The best order of 4 unequal screened charges in a linear harmonic trap

4 classical particles move on the x axis: 1 of kind A (charge q = 1, trap energy 0.5x²), 2 of kind B (charge q = 2, trap energy x²) and 1 of kind C (charge q = 6, trap energy 3x²). A pair at distance r adds qq′ exp(−r)/r. Find the order in the ground state, and enclose its energy E₀.

Bounds, including the cost of other orders, are rounded outwards (lower ones down, upper ones up), and the closest rival's energy down and its slack up. Percentages come from the printed bounds.

Clusters first. Write each trap energy as kx²/2. The k total 11, so Lagrange's identity bounds the trap energy below by Σ_pairs kk′r²/22, and each pair can be minimized alone.
pair | number | energy | best r | minimum
AB | 2 | (1/11)r² + 2 exp(−r)/r | 1.742 | 0.4770
AC | 1 | (3/11)r² + 6 exp(−r)/r | 1.742 | 1.4309
BB | 1 | (2/11)r² + 4 exp(−r)/r | 1.742 | 0.9540
BC | 2 | (6/11)r² + 12 exp(−r)/r | 1.742 | 2.8619
So E₀ ≥ 9.06. The sum of a triple's three such pair energies has the minimum (certified as below) ABB 2.332 (×1), ACB 5.314 (×2), BCB 7.713 (×1). Each pair lies in 2 triples, and dividing the total by 2 gives E₀ ≥ 10.33.

In a fixed order each pair energy is convex in x′ − x, so it lies above its tangent at trial positions, a constant force qq′ e⁻ʳ(1 + r)/r². The particles then decouple. With G the net force on one from the others, minimizing kx²/2 − Gx gives E ≥ E_trial − Σ (kx − G)²/(2k) for that whole order. Take ABCB at −2.11, −1.17, 0.19, 1.66. For each later particle, a row gives the distance, the pair energy and the force on that particle.
A₁ | 0.94, 0.83112, 1.7153 | 2.3, 0.26154, 0.3753 | 3.77, 0.01223, 0.0155
B₂ | 1.36, 2.26465, 3.9298 | 2.83, 0.08341, 0.1129
C₃ | 1.47, 1.87694, 3.1538
particle | G | kx | slack
A₁ | −2.1061 | −2.11 | 7.6×10⁻⁶
B₂ | −2.3274 | −2.34 | 4.0×10⁻⁵
C₃ | 1.1513 | 1.14 | 1.1×10⁻⁵
B₄ | 3.2822 | 3.32 | 0.00036
The rows' pair energies sum to 1.10489 + 2.34806 + 1.87694, and the trap adds 6.45885. The minimum for ABCB is therefore in [11.7883, 11.7888].

trial for ABCB | lower | upper | gap/E₀
equal spacing 1.3 from −2.35, matched to the equilibrium | 9.7 | 12.3 | 22%
equilibrium rounded to 0.1 | 11.67 | 11.81 | 1.2%
equilibrium rounded to 0.01 | 11.78833 | 11.78876 | 0.0036%
equilibrium rounded to 0.001 | 11.788638 | 11.788660 | 0.00019%
Measured from the final upper bound, the cluster bounds leave 23% and 12%.

The closest rival, BACB, taken at −1.78, −0.95, 0.2, 1.66, has the unbalanced forces −0.064, 0.1, −0.068, 0.022, so it can't go below its energy less its slack, 12.037 − 0.007 = 12.03. Certifying all 6 orders (up to reflection) at their equilibria, in interval arithmetic, took under 0.01 s.
rank | order | spacings | E, at least
1 | ABCB | 0.94, 1.36, 1.47 | 11.788656
2 | BACB | 0.84, 1.14, 1.46 | 12.036
3 | ACBB | 1.39, 1.31, 1.01 | 12.058
4 | ABBC | 0.92, 0.93, 1.29 | 12.79
5 | BABC | 0.80, 0.74, 1.28 | 13.10
6 | BBAC | 0.99, 0.73, 1.08 | 13.13
The first equilibrium's energy is at most 11.788657. So 11.788656 ≤ E₀ ≤ 11.788657, and the ground state is ABCB. Any inequivalent order costs at least 0.24 more, about 2.0% of E₀.